Proving Temple's hypothesis for ¹Σ⁺, ³Σ⁺ and ³Π in two electrons on three charges 3/2 (line with spacings R and 3R/2, R = 1 bohr)

Two electrons move in the continuum around fixed point charges: X(1), X(2) and X(3) lie on a line in that order, with spacings R and 3R/2, where R = 1. In atomic units Ĥ = h₁ + h₂ + 1/r₁₂, with h = −∇²/2 − (3/2)/r_X(1) − (3/2)/r_X(2) − (3/2)/r_X(3). Energies omit the Coulomb energy among the centres, (9/4)/1 + (9/4)/1.5 + (9/4)/2.5 = 4.65. The point group is C∞v, of whose rotations about the z axis only multiples of 45° are used to sort the states. In each of the sectors ¹Σ⁺ (totally symmetric), ³Σ⁺ and ³Π (transforming like x), the levels are E₀ ≤ E₁ ≤ …, with each multiplet counted once. How much repulsion must a bound on E₁ keep for Temple's inequality to bound E₀?

Bounds are rounded outwards (lower ones and ρ down, upper ones up). Gaps and widths come from the printed numbers, and the gaps are rounded up.

For a normalized ψ of K symmetrized correlated Gaussians, λ = ⟨Ĥ⟩ is an upper bound and r = (Ĥ − λ)ψ is the residual. If λ < ρ ≤ E₁, then (Ĥ − E₀)(Ĥ − ρ) ≥ 0, which gives Temple's E₀ ≥ λ − ‖r‖²/(ρ − λ). Even with half its kinetic energy, h is certified to stay above −5.1. So with T the electrons' kinetic energy and any s > 0, Ĥ + c ≥ (T + s)/2 for c = 10.2 + s/2. Dividing the product by Ĥ + c discounts the residual's short wavelengths, and gives the weighted bound E₀ ≥ λ − μ(ρ + c)/(ρ − λ) for a certified μ ≥ 2⟨r|(T + s)⁻¹|r⟩. Both norms are rounded up far enough to cover the rounding of λ.

The states of h below −0.48 are counted by the eigenvalues above 1 of its Birman–Schwinger kernel. Expanding that in 1518 Sturmians, with a bound on the rest, shows that eigenvalue number 31 is at most 0.966, so there are only 30: 10×σ + 6×π + 3×δ + φ. Gaussian orbitals |i⟩ approximate those, and 5×σ + 3×π + δ more, marked °, allow for correlation. Bounds on their residuals prove h ≥ Σ eᵢ|i⟩⟨i| − 0.48(1 − P), where P projects on all 43. These are the main ones used below, with their radius about the centre of charge, their mean inverse distance from each kind of centre (which shows where they sit) and their e:

orbital | √⟨r²⟩ | ⟨1/r_X(1)⟩ | ⟨1/r_X(2)⟩ | ⟨1/r_X(3)⟩ | e
1σ | 1.02 | 1.26 | 1.61 | 0.64 | −3.647
2σ | 1.50 | 0.85 | 0.77 | 1.32 | −2.666
3σ | 1.81 | 0.93 | 1.01 | 0.79 | −1.815
1π | 1.82 | 0.61 | 0.71 | 0.52 | −1.707
4σ | 2.5 | 0.55 | 0.53 | 0.48 | −1.321
2π | 2.6 | 0.47 | 0.47 | 0.49 | −1.129
5σ | 3.3 | 0.39 | 0.39 | 0.47 | −1.080
3π | 3.9 | 0.34 | 0.38 | 0.31 | −0.871
6σ | 4.0 | 0.37 | 0.42 | 0.33 | −0.850
4π | 4.0 | 0.31 | 0.30 | 0.31 | −0.664
5π | 5.1 | 0.26 | 0.26 | 0.27 | −0.627
9σ | 5.8 | 0.23 | 0.24 | 0.26 | −0.603
10σ | 6.9 | 0.22 | 0.24 | 0.20 | −0.507
7π° | 3.1 | 0.58 | 0.60 | 0.69 | −0.230
13σ° | 3.1 | 0.85 | 0.62 | 0.97 | −0.144
14σ° | 3.2 | 0.86 | 1.54 | 0.63 | −0.005

Without repulsion a configuration has its bare energy, the sum of its e. A state with an electron outside P is only known to lie above −3.647 − 0.48 = −4.127, a ceiling on every bound from these orbitals. Bazley's projection restores part of the repulsion: by Cauchy–Schwarz, 1/r₁₂ is at least the operator that is (Q r₁₂ Q)⁻¹ on a set Q of configurations and 0 elsewhere, so that replacement lowers every level. A bound is set either by an eigenvalue of the matrix inside Q or by something left outside. Q starts from the lowest two configurations. Each later step adds the lowest one outside if that holds the bound down, and otherwise the one that gains most at that step. The first few give a certificate: with their bare energies D on a diagonal and a rounded matrix M ≥ Q r₁₂ Q, completing squares in D + M⁻¹ − x leaves as many negative ones as there are eigenvalues below x. That is done with the exact M⁻¹ and shown rounded, without terms under 0.0005, and rounding M and x can leave it a little below the table's row for the same configurations. The conclusions use each table's last row, and not these short certificates. Each table also shows how far below λ the two bounds on E₀ fall with that ρ, rounded up.

¹Σ⁺ has 15·16/2 (σ⊗σ) + 9·10/2 (π⊗π) + 4·5/2 (δ⊗δ) + 1·2/2 (φ⊗φ) = 176 configurations. With K = 256 (41 s), λ = −6.3178091, ‖r‖² = 0.0608, s = 2, c = 11.2 and μ = 5.48×10⁻⁶.

added to Q | its bare energy | ρ set by | ρ | ρ − λ | Temple gap | weighted gap
nothing |  | 1σ 2σ | −6.313 | 0.0048091 | 12.7 | 0.0055688
(1σ)² | −3.647 − 3.647 = −7.294 | 1σ 2σ | −6.313 | 0.0048091 | 12.7 | 0.0055688
1σ 2σ | −3.647 − 2.666 = −6.313 | Q's matrix | −5.637 | 0.6808091 | 0.0894 | 0.0000448
1σ 5σ | −3.647 − 1.080 = −4.727 | Q's matrix | −5.624 | 0.6938091 | 0.0877 | 0.0000441
1σ 13σ° | −3.647 − 0.144 = −3.791 | Q's matrix | −5.617 | 0.7008091 | 0.0868 | 0.0000437
1σ 9σ | −3.647 − 0.603 = −4.250 | Q's matrix | −5.609 | 0.7088091 | 0.0858 | 0.0000433
2σ 4σ | −2.666 − 1.321 = −3.987 | Q's matrix | −5.604 | 0.7138091 | 0.0852 | 0.0000430
all 176 |  | Q's matrix | −5.548 | 0.7698091 | 0.0790 | 0.0000403

Dropping the repulsion already gives ρ > λ. For the first three, with x = −5.625:

rows of M | rows of M⁻¹, to four decimals | diagonal of D + M⁻¹ − x
1.220  −0.178  −0.050 | 0.8355  0.1022  0.0231 | −0.8335
−0.178  1.530  −0.332 | 0.1022  0.6808  0.0706 | −0.0072
−0.050  −0.332  3.274 | 0.0231  0.0706  0.3129 | 1.2109

The quadratic form is about 1.211(v₃ + 0.019v₁ + 0.058v₂)² − 0.834(v₁ − 0.121v₂)² + 0.0009v₂². Outside Q nothing is below 1σ 3σ at −5.462, so E₁ ≥ −5.625, against the table's −5.624.

³Σ⁺ has 15·14/2 (σ⊗σ) + 9·8/2 (π⊗π) + 4·3/2 (δ⊗δ) = 147 configurations. With K = 256 (34 s), λ = −5.7620871, ‖r‖² = 0.0713, s = 2, c = 11.2 and μ = 5.60×10⁻⁶.

added to Q | its bare energy | ρ set by | ρ | ρ − λ | Temple gap | weighted gap
nothing |  | 1σ 3σ | −5.462 | 0.3000871 | 0.238 | 0.0001071
1σ 2σ | −3.647 − 2.666 = −6.313 | 1σ 3σ | −5.462 | 0.3000871 | 0.238 | 0.0001071
1σ 3σ | −3.647 − 1.815 = −5.462 | 1σ 4σ | −4.968 | 0.7940871 | 0.0898 | 0.0000440
1σ 4σ | −3.647 − 1.321 = −4.968 | Q's matrix | −4.934 | 0.8280871 | 0.0862 | 0.0000424
1σ 6σ | −3.647 − 0.850 = −4.497 | Q's matrix | −4.926 | 0.8360871 | 0.0853 | 0.0000421
1σ 14σ° | −3.647 − 0.005 = −3.652 | Q's matrix | −4.921 | 0.8410871 | 0.0848 | 0.0000419
1σ 10σ | −3.647 − 0.507 = −4.154 | Q's matrix | −4.916 | 0.8460871 | 0.0843 | 0.0000416
all 147 |  | Q's matrix | −4.885 | 0.8770871 | 0.0813 | 0.0000404

Dropping the repulsion already gives ρ > λ. For the first three, with x = −4.935:

rows of M | rows of M⁻¹, to four decimals | diagonal of D + M⁻¹ − x
2.011  −0.182  −0.049 | 0.5020  0.0485  0.0124 | −0.8760
−0.182  1.918  −0.132 | 0.0485  0.5280  0.0287 | 0.0010
−0.049  −0.132  2.508 | 0.0124  0.0287  0.4005 | 0.3675

The quadratic form is about −0.876(v₁ − 0.055v₂ − 0.014v₃)² + 0.368(v₃ + 0.080v₂)² + 0.0013v₂². Outside Q nothing is below 1σ 5σ at −4.727, so E₁ ≥ −4.935, against the table's −4.934.

³Π has 15·9 (σ⊗π) + 9·4 (π⊗δ) + 4·1 (δ⊗φ) = 175 configurations. With K = 256 (61 s), λ = −4.806547, ‖r‖² = 0.0489, s = 2, c = 11.2 and μ = 2.08×10⁻⁵. This ψ also reaches ³Φ, which Bazley's bound puts above −4.127.

added to Q | its bare energy | ρ set by | ρ | ρ − λ | Temple gap | weighted gap
nothing |  | 1σ 2π | −4.776 | 0.030547 | 1.61 | 0.004375
1σ 1π | −3.647 − 1.707 = −5.354 | 1σ 2π | −4.776 | 0.030547 | 1.61 | 0.004375
1σ 2π | −3.647 − 1.129 = −4.776 | 1σ 3π | −4.518 | 0.288547 | 0.170 | 0.000482
1σ 3π | −3.647 − 0.871 = −4.518 | Q's matrix | −4.392 | 0.414547 | 0.118 | 0.000342
1σ 5π | −3.647 − 0.627 = −4.274 | Q's matrix | −4.387 | 0.419547 | 0.117 | 0.000338
1σ 7π° | −3.647 − 0.230 = −3.877 | Q's matrix | −4.381 | 0.425547 | 0.115 | 0.000334
2σ 4π | −2.666 − 0.664 = −3.330 | Q's matrix | −4.380 | 0.426547 | 0.115 | 0.000333
all 175 |  | Q's matrix | −4.369 | 0.437547 | 0.112 | 0.000325

Dropping the repulsion already gives ρ > λ. For the first three, with x = −4.394:

rows of M | rows of M⁻¹, to four decimals | diagonal of D + M⁻¹ − x
2.03  −0.15  −0.46 | 0.5086  0.0264  0.0621 | −0.4514
−0.15  2.63  0.11 | 0.0264  0.3821  −0.0080 | 0.0001
−0.46  0.11  3.72 | 0.0621  −0.0080  0.2767 | 0.1527

The quadratic form is about −0.451(v₁ − 0.059v₂ − 0.138v₃)² + 0.161(v₃ − 0.027v₂)² + 0.0015v₂². Outside Q nothing is below 2σ 1π at −4.373, so E₁ ≥ −4.394, against the table's −4.392.

Below, E₀ is enclosed by λ and the smallest gap. Separate Ritz calculations bound E₁ from above. The width of E₀'s enclosure is given relative to the ionization energy (the ion's ground energy, from a separate trial function, less this level's upper bound: −3.645 + 6.317 = 2.672 for ¹Σ⁺, −3.645 + 5.762 = 2.117 for ³Σ⁺, −3.645 + 4.806 = 1.161 for ³Π).

sector | leading configurations of E₀ → E₁ (uncertified) | E₀ | width | E₁ | E₁ − E₀
¹Σ⁺ | (1σ)² (93%) → 1σ 2σ (90%) | [−6.3178494, −6.3178091] | 0.0015% | [−5.548, −5.510] | [0.769, 0.808]
³Σ⁺ | 1σ 2σ (98%) → 1σ 3σ (96%) | [−5.7621275, −5.7620871] | 0.0019% | [−4.885, −4.871] | [0.877, 0.892]
³Π | 1σ 1π (96%) → 1σ 2π (92%) | [−4.806872, −4.806547] | 0.028% | [−4.369, −4.358] | [0.437, 0.449]

The second Ritz value of ψ's Gaussians, −4.865 in ³Σ⁺ and −4.352 in ³Π, is above E₁ and would be a false ρ. The lowest triplet is ³Σ⁺, as the same methods give ³Π ≥ −4.806872, ³Δ ≥ −4.256 and at least −4.127 in every other sector.